Exactly solvable pieces for the spin-1/2 Heisenberg model on the stacked checkerboard lattice, J = (1, 1, 2/3)

Spins 1/2 sit on the infinite stacked checkerboard lattice (identical layers directly above each other). Its 3D cell has two sites (A1, A2), and A2(1,0,0) is A2 shifted by (1,0,0) cells. Each cell's eight bonds form three symmetry classes:
class 1, J₁ = 1: A1–A2, A1–A2(1,0,0), A1–A2(0,1,0), A1–A2(1,1,0) (in a layer, making sheets)
class 2, J₂ = 1: A1–A1(0,1,0), A2–A2(1,0,0) (in a layer, making chains)
class 3, J₃ = 2/3: A1–A1(0,0,1), A2–A2(0,0,1) (between layers, making chains)
H = Σ J Sᵢ·Sⱼ counts each bond once, with ħ = 1. Bound the ground-state energy per site, e.

Decimal bounds are rounded outwards (lower ones down, upper ones up). Gaps and percentages come from the printed numbers.

Let cₖ be the mean of ⟨S·S⟩ over class k. The classes have 2, 1 and 1 bonds per site, so e = 2c₁ + c₂ + (2/3)c₃. An operator inequality on a small piece, averaged over its symmetry copies, constrains c₁, c₂ and c₃ in any state. Minimizing e under such constraints gives a lower bound. A piece's sites are numbered as listed, and a sum of spins shares its letter with its quantum number.

Single bonds allow −3/4 ≤ c₁, c₂, c₃ ≤ 1/4, so e ≥ −11/4, with the optimum c = (−3/4, −3/4, −3/4).

Stars.
(a) On the six-arm star {A1, A2, A1(0,1,0), A1(0,−1,0), A2(1,0,0), A2(0,1,0), A2(1,1,0)}, K = S₂+…+S₇ and T = S₁+K give S₁·K = (1/2)T(T+1) − (1/2)K(K+1) − 3/8, with minimum −2 at (K, T) = (3, 5/2) (next −3/2 at (2, 3/2), then −1 at (1, 1/2)). Its bonds 1–2, 1–5, 1–6, 1–7 (class 1) and 1–3, 1–4 (class 2) give 4c₁ + 2c₂ ≥ −2, which the last optimum's −9/2 violates.
(b) On the eight-arm star {A1, A2, A1(0,1,0), A1(0,−1,0), A1(0,0,1), A1(0,0,−1), A2(1,0,0), A2(0,1,0), A2(1,1,0)}, K = S₂+…+S₉ and T = S₁+K give S₁·K = (1/2)T(T+1) − (1/2)K(K+1) − 3/8, with minimum −5/2 at (K, T) = (4, 7/2) (next −2 at (3, 5/2), then −3/2 at (2, 3/2)). Its bonds 1–2, 1–7, 1–8, 1–9 (class 1), 1–3, 1–4 (class 2) and 1–5, 1–6 (class 3) give 4c₁ + 2c₂ + 2c₃ ≥ −5/2, which the last optimum's −6 violates.
By (a) and (b), e = (1/6)(4c₁ + 2c₂) + (1/3)(4c₁ + 2c₂ + 2c₃) ≥ −1/3 − 5/6 = −7/6, now at c = (−3/8, −1/4, −1/4).

Simplices.
(c) On the triangle {A1, A2, A1(0,−1,0)}, T = S₁+S₂+S₃ gives S₁·S₂ + S₁·S₃ + S₂·S₃ = (1/2)T(T+1) − 9/8, with minimum −3/4 at T = 1/2 (next 3/4 at 3/2). Its bonds 1–2, 2–3 (class 1) and 1–3 (class 2) give 2c₁ + c₂ ≥ −3/4, which the last optimum's −1 violates.
By (b) and (c), e = (1/3)(4c₁ + 2c₂ + 2c₃) + (1/3)(2c₁ + c₂) ≥ −5/6 − 1/4 = −13/12, now at c = (−1/4, −1/4, −1/2).

Complete multipartite pieces gain nothing, as c = (−1/4, −1/4, −1/2) still satisfies all 4 inequalities kept for these pieces, which aren't listed here.

Pieces with weighted inner bonds.
(d) On the 7-site piece {A1, A2, A1(0,−1,0), A2(1,0,0), A1(0,1,0), A2(0,1,0), A2(1,1,0)}, K = S₂+S₃+S₄, L = S₅+S₆+S₇, M = K+L and T = S₁+M give 3S₁·M + S₅·S₆ + S₅·S₇ + S₆·S₇ + S₂·S₃ + S₂·S₄ + S₃·S₄ = (3/2)T(T+1) − (3/2)M(M+1) + (1/2)L(L+1) + (1/2)K(K+1) − 27/8, with minimum −9/2 at (K, L, M, T) = (1/2, 1/2, 1, 1/2), (1/2, 3/2, 2, 3/2) and (3/2, 3/2, 3, 5/2) (next −3 at (1/2, 3/2, 1, 1/2) and (3/2, 3/2, 2, 3/2)), up to swapping like groups of sites. Its eight class-1 and four class-2 bonds, counted with their weights, give 16c₁ + 8c₂ ≥ −9/2, which the last optimum's −6 violates.
(e) On the 9-site piece {A1, A1(0,0,1), A1(0,0,−1), A2, A1(0,−1,0), A2(1,0,0), A1(0,1,0), A2(0,1,0), A2(1,1,0)}, K = S₄+S₅+S₆, L = S₇+S₈+S₉, M = S₂+S₃+K+L and T = S₁+M give 3S₁·M + S₇·S₈ + S₇·S₉ + S₈·S₉ + S₄·S₅ + S₄·S₆ + S₅·S₆ = (3/2)T(T+1) − (3/2)M(M+1) + (1/2)L(L+1) + (1/2)K(K+1) − 27/8, with minimum −6 at (K, L, M, T) = (1/2, 1/2, 2, 3/2), (1/2, 3/2, 3, 5/2) and (3/2, 3/2, 4, 7/2) (next −9/2), up to swapping like groups of sites. Its eight class-1, four class-2 and two class-3 bonds, counted with their weights, give 16c₁ + 8c₂ + 6c₃ ≥ −6, which the last optimum's −9 violates.
By (d) and (e), e = (1/72)(16c₁ + 8c₂) + (1/9)(16c₁ + 8c₂ + 6c₃) ≥ −1/16 − 2/3 = −35/48, now at c = (−11/32, 1/8, −1/4).

Trial states give upper bounds.
Put A2 down and A1 up, reversing with each step along the third axis. Then 4 of 4, 0 of 2 and 2 of 2 bonds are antiparallel, so c = (−1/4, 1/4, −1/4) and e ≤ −5/12 < −0.4166.
On each antiparallel bond, with i up and j down, now apply exp(−2iθ SˣᵢSʸⱼ), and write s = sin θ, u = cos θ. These gates commute, and a partner of spin S shortens a site's mean spin by u^(2S). Summing 2S over a site's partners gives m = 6. With g = uᵐ⁻¹, a gated bond's ⟨S·S⟩ is multiplied by gᵢgⱼ + s(gᵢ + gⱼ), and any other's by u^(2S) for each partner that its ends don't share:
  c₁ = −(1/4)u¹⁰ − (1/2)su⁵
  c₂ = (1/4)u⁸
  c₃ = −(1/4)u¹⁰ − (1/2)su⁵
At s = 0.23, c ≈ (−0.2909, 0.2012, −0.2909) and e ≤ −0.5745.
Or isolate the square {A1, A1(1,0,0), A2(1,0,0), A2(1,1,0)}, repeated by (1,1,0), (1,−1,0) and (0,0,1). Rotation-averaged ground states make all other bonds vanish. On {A1, A1(1,0,0), A2(1,0,0), A2(1,1,0)}, K = S₁+S₂, L = S₃+S₄ and T = K+L give K·L = (1/2)T(T+1) − (1/2)L(L+1) − (1/2)K(K+1), with minimum −2 at (K, L, T) = (1, 1, 0). So e ≤ (−2)/4 = −1/2 = −0.5.

Each row keeps the pieces above it, except in the last column. Gaps run from the exact fractions above to the −0.5745 of the gated state, relative to its magnitude.
pieces added | inequalities kept for these pieces (the strongest for each left side) | e ≥ | gap | e ≥ from these and single bonds
single bonds | 6 | −2.7500 | 379% | −2.7500
stars | 18 | −1.1667 | 103% | −1.1667
simplices | 1 | −1.0834 | 89% | −1.2500
complete multipartite pieces | 4 | −1.0834 | 89% | −1.8334
pieces with weighted inner bonds | 51 | −0.7292 | 27% | −0.7292
The last column also rests on:
  2c₁ + 2c₂ ≥ −2, from equal weights on the square {A1, A2, A1(0,−1,0), A2(1,0,0)} (opposite corners first)
  4c₁ ≥ −2, from equal weights on the square {A1, A1(1,0,0), A2(1,0,0), A2(1,1,0)} (opposite corners first)
  2c₁ + 2c₃ ≥ −2, from equal weights on the square {A1, A2(0,0,1), A2, A1(0,0,1)} (opposite corners first)
  for simplices, e = (2/3)c₃ + (2c₁ + c₂) ≥ −1/2 − 3/4 = −5/4
  for complete multipartite pieces, e = (1/2)(2c₁ + 2c₂) + (1/12)(4c₁) + (1/3)(2c₁ + 2c₃) ≥ −1 − 1/6 − 2/3 = −11/6
Of the inequalities kept in all rows together, 66 aren't printed above, as no bound in the table needs them.

So −0.7292 ≤ e ≤ −0.5745. The gated state leaves slack 1.4552 in (d) and 1.2098 in (e). Multiplied by 1/72 and 1/9, that is 13% and 87% of the gap of 0.1547. With e ≤ −0.5745, single bonds and the lettered inequalities force c₁ ≥ −0.407; c₃ ≤ −0.018.

Varying J₂ alone also uses:
  2c₂ + 2c₃ ≥ −3/2, from equal weights on the four-arm star {A1, A1(0,1,0), A1(0,−1,0), A1(0,0,1), A1(0,0,−1)}
  8c₁ + 2c₂ ≥ −5/2, from weights 2 (1–2, 1–3, 1–4, 1–5) and 1 (2–3, 4–5) on the bow tie {A1, A2, A2(1,0,0), A2(0,1,0), A2(1,1,0)}
  8c₁ + 7c₂ ≥ −15/4, from weights 3 (1–2, 1–3, 1–4, 1–5) and 1 (3–4, 3–5, 4–5) on the 5-site piece {A1, A1(0,1,0), A2, A1(0,−1,0), A2(1,0,0)}
  8c₁ + 2c₂ + 4c₃ ≥ −7/2, from weights 2 (1–2, 1–3, 1–4, 1–5, 1–6, 1–7) and 1 (4–5, 6–7) on the 7-site piece {A1, A1(0,0,1), A1(0,0,−1), A2, A2(1,0,0), A2(0,1,0), A2(1,1,0)}
The bound is then a broken line:
J₂ | optimal c | e ≥
0 to 1/2 | (−3/8, 1/4, −1/4) | −11/12 + (1/4)J₂
1/2 to 1 | (−11/32, 1/8, −1/4) | −41/48 + (1/8)J₂
1 to 2 | (−1/32, −1/2, −1/4) | −11/48 − (1/2)J₂